Rabi model: which of two sectors lies lower

A doublet (σz = ±1, σ₊ = σ₋† = |↑⟩⟨↓|) couples to an untruncated oscillator a. In units of a's quantum,
H = a†a + 0.25σz + 1.5(a + a†)(σ₊ + σ₋).
E₁ is the lowest energy among the states that H connects to |0,↓⟩ (no quanta), and E₂ the same for |0,↑⟩. Enclose E₂ − E₁.

Bounds are rounded outwards (lower ones down, upper ones up), and pivots are rounded down. Gaps come from the printed numbers.

First sector. aσ₊ annihilates |0,↓⟩, and a†σ₊ and a†σ₋ alternately generate |0,↓⟩, |1,↑⟩, |2,↓⟩, |3,↑⟩, |4,↓⟩, …. In this chain d(n) = ⟨n|H|n⟩ and β(n) = ⟨n−1|H|n⟩², counting sites from 0.
|2j,↓⟩: d(2j) = 2j − 0.25, β(2j) = 2.25(2j).
|2j+1,↑⟩: d(2j+1) = (2j+1) + 0.25 = 2j + 1.25, β(2j+1) = 2.25(2j+1).
Thus d = −0.25, 1.25, 1.75, 3.25, 3.75, 5.25, 5.75, 7.25, … and β = 0, 2.25, 4.5, 6.75, 9, 11.25, 13.5, 15.75, ….

Second sector. aσ₋ annihilates |0,↑⟩, and a†σ₋ and a†σ₊ alternately generate |0,↑⟩, |1,↓⟩, |2,↑⟩, |3,↓⟩, |4,↑⟩, ….
|2j,↑⟩: d(2j) = 2j + 0.25, β(2j) = 2.25(2j).
|2j+1,↓⟩: d(2j+1) = (2j+1) − 0.25 = 2j + 0.75, β(2j+1) = 2.25(2j+1).
Thus d = 0.25, 0.75, 2.25, 2.75, 4.25, 4.75, 6.25, 6.75, … and β = 0, 2.25, 4.5, 6.75, 9, 11.25, 13.5, 15.75, ….

In the first sector, ψ = (66, −89, 100, −82, 64, −41, 26, −14, 8, −4, 2, −1) has Σψ² = 35735 and Σdψ² = −1089 + 9901.25 + 17500 + 21853 + 15360 + 8825.25 + 3887 + 1421 + 496 + 148 + 39 + 11.25 = 78352.75, and the links subtract 2(Σ|ψ(n−1)ψ(n)|√β(n)) ≥ 159137, so ⟨H⟩ ≤ (78352.75 − 159137)/35735 ≤ −2.2606. For any weight q > 0, a link can lower the energy by at most qψ(n)² + (β/q)ψ(n−1)², by a completed square. So H ≥ diag R, with R(n) = d(n) − q(n) − β(n+1)/q(n+1) and q(0) = 0. In the second sector, q(2j) = 0.9(2j) and q(2j+1) = 0.9(2j+1) give
R(2j) = 2j + 0.25 − 0.9(2j) − 2.5 = 0.2j − 2.25,
R(2j+1) = 2j + 0.75 − 0.9(2j+1) − 2.5 = 0.2j − 2.65.
Beyond site 11, R(n) ≥ R(13) = −1.45 ≥ x = −2.2553, so there the pivots of H − x, eliminated inwards by p(n) = d(n) − x − β(n+1)/p(n+1), are at least q(n). From q(12) = 10.8, rounding down:
p(11): 13.0053 − 27/10.8 → 10.5053
p(10): 12.5053 − 24.75/10.5053 → 10.1493
p(9): 11.0053 − 22.5/10.1493 → 8.7883
p(8): 10.5053 − 20.25/8.7883 → 8.2011
p(7): 9.0053 − 18/8.2011 → 6.8104
p(6): 8.5053 − 15.75/6.8104 → 6.1926
p(5): 7.0053 − 13.5/6.1926 → 4.8252
p(4): 6.5053 − 11.25/4.8252 → 4.1737
p(3): 5.0053 − 9/4.1737 → 2.8489
p(2): 4.5053 − 6.75/2.8489 → 2.1359
p(1): 3.0053 − 4.5/2.1359 → 0.8984
p(0): 2.5053 − 2.25/0.8984 → 0.0008
All are positive, so E₂ ≥ −2.2553 > −2.2606 ≥ E₁.

Conversely, for E₂, ψ = (120, −200, 199, −181, 130, −90, 54, −31, 16, −8, 4, −1) has Σψ² = 155976 and Σdψ² = 3600 + 30000 + 89102.25 + 90092.75 + 71825 + 38475 + 18225 + 6486.75 + 2112 + 560 + 164 + 10.75 = 350653.5, and the links subtract 2(Σ|ψ(n−1)ψ(n)|√β(n)) ≥ 702387, so ⟨H⟩ ≤ (350653.5 − 702387)/155976 ≤ −2.255. For E₁, q(2j) = 0.9(2j) and q(2j+1) = 0.9(2j+1) give
R(2j) = 2j − 0.25 − 0.9(2j) − 2.5 = 0.2j − 2.75,
R(2j+1) = 2j + 1.25 − 0.9(2j+1) − 2.5 = 0.2j − 2.15.
Beyond site 11, R(n) ≥ R(12) = −1.55 ≥ x = −2.2609, and from q(12) = 10.8:
p(11): 13.5109 − 27/10.8 → 11.0109
p(10): 12.0109 − 24.75/11.0109 → 9.7631
p(9): 11.5109 − 22.5/9.7631 → 9.2063
p(8): 10.0109 − 20.25/9.2063 → 7.8113
p(7): 9.5109 − 18/7.8113 → 7.2065
p(6): 8.0109 − 15.75/7.2065 → 5.8253
p(5): 7.5109 − 13.5/5.8253 → 5.1934
p(4): 6.0109 − 11.25/5.1934 → 3.8446
p(3): 5.5109 − 9/3.8446 → 3.1699
p(2): 4.0109 − 6.75/3.1699 → 1.8814
p(1): 3.5109 − 4.5/1.8814 → 1.119
p(0): 2.0109 − 2.25/1.119 → 0.0001
Hence 0.0053 ≤ E₂ − E₁ ≤ −2.255 + 2.2609 = 0.0059.

With more digits, and the two gaps' sum relative to the splitting of about 0.00565:
last site kept | E₁ | E₂ | both gaps/splitting | decided | time
1 | [−2.55, −1.17] | [−2.56, −1.02] | 517 | no | 6 ms
3 | [−2.35, −1.94] | [−2.36, −1.92] | 150 | no | 6 ms
6 | [−2.268, −2.234] | [−2.259, −2.228] | 12 | no | 6 ms
10 | [−2.26084, −2.26065] | [−2.25519, −2.25499] | 0.069 | yes | 10 ms
14 | [−2.26081043, −2.26081021] | [−2.25516040, −2.25516018] | 7.8e-5 | yes | 8 ms
So 0.00564981 ≤ E₂ − E₁ ≤ 0.00565025 from the last row, against 0.5 without the coupling. The last row's upper states have ⟨a†a⟩ ≈ 2.21 and ⟨σz⟩ ≈ −0.076, against ⟨a†a⟩ ≈ 2.26 and ⟨σz⟩ ≈ −0.052 (uncertified).

With the couplings scaled by λ:
λ | E₂ − E₁
0.25 | [0.361, 0.362]
0.5 | [0.158, 0.159]
0.75 | [0.0402, 0.0403]
1 | [0.00564, 0.00566]
1.25 | [0.000448, 0.000449]
1.5 | [0.0000202, 0.0000203]
2 | [0.0000000067, 0.0000000086]